Bosons with three-body repulsion on the dimerized chain at filling 2

Each site of the infinite dimerized chain (odd and even bonds alternate) holds any number of bosons, n = b†b. A site has 1 odd bond and 1 even bond.
H = −Σ_odd K_ij − ½ Σ_even K_ij + Σ u_i, with K_ij = b_i†b_j + h.c. and u = (1/3)n(n − 1) + (2/3)n(n − 1)(n − 2).
Bound e, the lowest energy per site at mean density ⟨n⟩ = 2.

Bounds and percentage ranges are rounded outwards (lower ends down, upper ends up). Gaps and other percentages come from the printed numbers.

Anderson's bound writes H as a sum of overlapping cluster Hamiltonians h, each at least its lowest level. A chemical potential handles the density: replacing u by v = u − n shifts e by −2. Each h conserves N = Σ n, so small N can be diagonalized (levels at or near the minimum are rounded down, to certified floors). For the tail of large N, h is bounded by a sum of one-site floors, since ±K_ij ≤ n_i + n_j.
An odd bond has h = −K₁₂ + (2/3)(v₁ + v₂). On |2, 2⟩, |3, 1⟩, |4, 0⟩ (symmetrized) it is [−16/9, −2√3, 0; −2√3, 4/3, −2; 0, −2, 32/3]. For N = 0…4 the lowest levels are 0, −1.667, −3.123, −4.051, −4.1016. For whole n the floor is (4/9)n³ − (10/9)n² − n ≥ 2n − 7 on each end, so h ≥ 2N − 14, which is at least −4 from N = 5 on.
An even bond has 1/2 times the h of an odd bond.
So e ≥ 2 + 1/2 × (−4.1016) + 1/2 × (−2.0508) ≥ −1.077.

For the star of bonds around a site, let h be 0.67u − 1.59n at the centre, plus 0.32u − 0.66n − 0.5K for its odd neighbour, plus 0.01u + 0.16n − 0.25K for its even neighbour. For N = 0…11 the lowest levels are 0, −1.834, −3.379, −4.38, −4.933, −5.002, −5.0068, −4.942, −4.785, −4.51, −4.092, −3.508. For whole n the floor is (67/150)n³ − (67/60)n² − 1.67n ≥ 0.6n − 163/30 on the centre, (16/75)n³ − (8/15)n² − 0.84n ≥ 0.6n − 3.36 on one tip and (1/150)n³ − (1/60)n² − 0.08n ≥ 0.6n − 3.29 on one tip, so h ≥ 0.6N − 145/12, which is at least −4.8834 from N = 12 on. The stars add up to H with u replaced by u − 2.09n, so e ≥ 4.18 − 5.0068 ≥ −0.827.

Trial states bound e from above. The best Gutzwiller product of one-site states that was found has probabilities P(0), P(1), … ≈ 0.011, 0.190, 0.595, 0.196, 0.008, <0.001, … with |⟨b⟩| = 1.19. From its unrounded amplitudes, on-site energy 1.7393 and hopping −2.1408 give e ≤ −0.401. Products of clusters of 2 sites, holding all the odd bonds, give −0.562. Matrix-product states of bond dimension 2, 4, 8 and 12 give −0.597, −0.649, −0.656 and −0.656.

In the table, a cluster's bonds first have equal weights within a class, each with its share of its ends. Then each u, n and bond gets its own weight. The chemical potential is optimized for every entry. Sectors up to the listed N are certified one by one, on symmetric states, which hold the lowest level by Perron–Frobenius. Gaps from the reweighted bounds to −0.656 are relative to T = 2.24, the size of the hopping energy in the matrix-product state.
clusters | sites | N ≤ | states in the largest sector | e ≥ (equal) | e ≥ (reweighted) | gap | seconds
bonds | 2, 2 | 24 | 13 | −1.077 | −1.077 | 19% | 0.2
stars | 3 | 11 | 78 | −0.855 | −0.827 | 7.6% | 0.4
4 consecutive sites | 4, 4 | 12 | 231 | −0.790 | −0.759 | 4.6% | 0.8
5 consecutive sites | 5 | 22 | 14950 | −0.756 | −0.718 | 2.8% | 30
6 consecutive sites | 6, 6 | 21 | 32890 | −0.737 | −0.702 | 2.1% | 80

Once averaged over the lattice's symmetries, a state has the same ⟨n⟩, ⟨u⟩ and ⟨K⟩ throughout each class, and reweighting exploits that. The optimum of the equally weighted 6 consecutive sites has these uncertified averages:
part | averages | its best share of the class's u or K
α: 2 sites of degree 1 | ⟨n⟩ = 2.01, ⟨u⟩ = 1.48 | 0.03
β: 2 sites of degree 2 | ⟨n⟩ = 2.00, ⟨u⟩ = 1.55 | 0.15
γ: 2 sites of degree 2 | ⟨n⟩ = 2.00, ⟨u⟩ = 1.53 | 0.32
2 odd bonds α–β | ⟨K⟩ = 3.24 | 0.17
2 even bonds β–γ | ⟨K⟩ = 2.57 | 0.50
1 odd bond γ–γ | ⟨K⟩ = 3.12 | 0.33
δ: 2 sites of degree 1 | ⟨n⟩ = 2.00, ⟨u⟩ = 1.36 | 0.01
ε: 2 sites of degree 2 | ⟨n⟩ = 2.00, ⟨u⟩ = 1.62 | 0.19
ζ: 2 sites of degree 2 | ⟨n⟩ = 2.00, ⟨u⟩ = 1.58 | 0.30
2 even bonds δ–ε | ⟨K⟩ = 2.98 | 0.17
2 odd bonds ε–ζ | ⟨K⟩ = 3.16 | 0.50
1 even bond ζ–ζ | ⟨K⟩ = 2.65 | 0.33
After reweighting, ⟨u⟩ = 1.58 on sites, ⟨K⟩ = 3.17 on odd bonds and ⟨K⟩ = 2.76 on even bonds. Leaving the weights of n, of u or of the bonds unoptimized gives −0.723, −0.731 or −0.730. With all weights free, also making equivalent sites agree on every P(n) up to n = 5 is inconclusive, as that search ended with a weaker bound. Thus −0.702 ≤ e ≤ −0.656, and the Gutzwiller bound is too high by 11% to 14% of T.

With the hopping scaled by s, using reweighted 4 consecutive sites:
s | e ≥ | Gutzwiller e ≤ | its largest |⟨b⟩|
1/4 | 0.564 | 0.667 | 0
1/2 | 0.258 | 0.519 | 0.94
3/4 | −0.207 | 0.106 | 1.12
5/4 | −1.357 | −0.956 | 1.24
3/2 | −1.984 | −1.543 | 1.26
2 | −3.290 | −2.778 | 1.30
As e is concave in s, the true hopping energy at s = 1 is at least (−3.29 + 0.656)/1 = −2.634 and at most (−0.656 − 0.258)/0.5 = −1.828.